The occupation of π₆ in p-cresol from energy bounds alone

p-Cresol, C₇H₈O, has the SMILES Cc1ccc(O)cc1, whose order numbers its heavy atoms. Its heavy atoms are held planar, with these (x, y, z) in Å and their images under x → −x: C1 (0, −0.09, 2.49), C2 (0, −0.07, 0.98), C3 (0, 1.14, 0.28), C4 (0, 1.18, −1.12), C5 (0, −0.02, −1.84), O6 (0, −0.06, −3.21), C7 (0, −1.24, −1.16), C8 (0, −1.25, 0.23), H on C1 (−0.88, 0.42, 2.91), H on C1 (0, −1.12, 2.88), H on O6 (0, 0.85, −3.55). The other hydrogens lie on the outer bisectors, with C–H = 1.09 Å. π means odd in x. Ĥ is the Coulomb Hamiltonian of 10 π electrons (48 more are frozen) in 8 orbitals: π₁² π₂² π₃² π₄² π₅² of Hartree–Fock (RHF) in 6-31G, and the lowest 3 of the 4 virtual π combinations closest to the STO-3G space. Its rounded integrals define a finite-basis problem, not the continuum one. Energies are in mEh, with totals counted from E(RHF) = −344.463 Eh. The Fock levels are π₁ −587 (49% on O6), π₂ −567 (40% on C1), π₃ −467 (20% on O6), π₄ −341, π₅ −305 (28% on C2), π₆ 229 (27% on C3), π₇ 234 (33% on C5) and π₈ 450. Percentages are uncertified weights of orbitals on atoms and, below, of vectors in excitations i → a of the RHF determinant (only the largest are listed).

ψ is the lowest of 1176 ¹A′ states (in Cs), and A is the occupation of π₆, the number of electrons in that orbital. Operators are projected on these states. Enclose ⟨A⟩ in ψ from the concavity of the lowest energy of Ĥ + λA, using a sharp floor under the second level and these trial states, found anew at each λ in fixed orbitals: configuration interaction truncated by excitation rank. Bounds are rounded outwards. Widths are taken from the printed bounds; other table entries, intermediate steps and diagnostics use unrounded values.

As exceptions, the worked example's bounds on ⟨A⟩, its δ and each λ* come from the printed numbers. The Ritz bound U is rounded up, and Temple's L down.

The RHF value is 0. A's spectrum lies between A₋ = 0 and A₊ = 2. With ψ as a trial state, the lowest ¹A′ level of Ĥ + λA obeys E₀(λ) ≤ E₀(0) + λ⟨A⟩. So ⟨A⟩ is enclosed by a Ritz bound U ≥ E₀(0) and Temple's L = E − σ²/(β − E) ≤ E₀(±λ), where E and σ are a trial state's mean energy and spread. β is the second level (at λ = 0, 44% π₅ → π₆) rounded down, and is proved by an untimed Cholesky factorization after lifting the lowest state. λ is in mEh.

CISDTQ (901 functions) has U = −69.424. At λ = 50, L = −65.6131 − 8.5683²/(190 + 65.6131) ≈ −65.901, so ⟨A⟩ ≥ (−65.901 + 69.424)/50 ≈ 0.070. At λ = −50, L = −74.1945 − 10.400²/(128 + 74.1945) ≈ −74.730, so ⟨A⟩ ≤ (−69.424 + 74.730)/50 ≈ 0.107.
λ | E | σ | β | L | ⟨A⟩
−200 | −101.003 | 15.7 | −2 | −103.484 | ≤ 0.171
−100 | −80.378 | 11.7 | 89 | −81.186 | ≤ 0.118
−50 | −74.195 | 10.4 | 128 | −74.730 | ≤ 0.107
−20 | −71.197 | 9.76 | 149 | −71.631 | ≤ 0.111
0 | −69.425 | 9.38 | 162 | −69.806 | –
20 | −67.803 | 9.04 | 174 | −68.142 | ≥ 0.064
50 | −65.613 | 8.57 | 190 | −65.901 | ≥ 0.070
100 | −62.484 | 7.90 | 212 | −62.712 | ≥ 0.067
200 | −57.626 | 6.87 | 240 | −57.785 | ≥ 0.058

Summed over excited states, the uncertified curvature −E₀″(0) is χ = 2×0.189²/535 (27% π₄ π₅ → π₆ π₇) + 2×0.155²/632 (40% π₄² → π₆²) + 2×0.104²/842 (14% π₃² → π₇²) + 2×0.103²/889 (21% π₄ π₅ → π₆ π₇) + … ≈ 0.000379. If the uncertainty δ = U − L(0) = 0.382 and χ stayed constant, ±λ would give a width of 2δ/λ + χλ, which is least, 0.034, at λ* = √(0.764/0.000379) ≈ 45. Of the actual 0.037, rounding aside, about 54% comes from curvature, 42% from the errors of L and the rest from the error of U.

For each trial space, trying round λ in a range set by λ*, the excitation gap and A's spread, and with the width in units of 0.0848, the distance from RHF's 0 to the uncertified true 0.0848:
trial | dimension | ms each | δ | λ* | best λ tried | lower | upper | width
RHF | 1 | <0.1 | 330 | 1300 | 1000, −100 | A₋ | A₊ | 24
CISD | 136 | 1 | 26 | 370 | 1000, −100 | 0.01 | 0.55 | 6.4
CISDT | 466 | 13 | 21 | 330 | 500, −100 | 0.02 | 0.47 | 5.3
CISDTQ | 901 | 77 | 0.38 | 45 | ±50 | 0.070 | 0.107 | 0.44
CISDTQ5 | 1126 | 150 | 0.35 | 43 | ±50 | 0.070 | 0.106 | 0.42

The largest changes of occupation from RHF are π₄ −0.081, π₅ −0.077, π₆ +0.085, π₇ +0.082 and π₈ +0.033 (uncertified).

Varying C5–O6 (moving its two sides rigidly), with new orbitals, CISDTQ5 gives:
C5–O6 | RHF value | β − U | δ | λ | lower | upper
1.20 Å | 0 | 233 | 0.31 | ±50 | 0.070 | 0.103
1.37 Å | 0 | 231 | 0.35 | ±50 | 0.070 | 0.106
1.50 Å | 0 | 231 | 0.37 | ±50 | 0.069 | 0.106
1.60 Å | 0 | 232 | 0.38 | ±50 | 0.070 | 0.108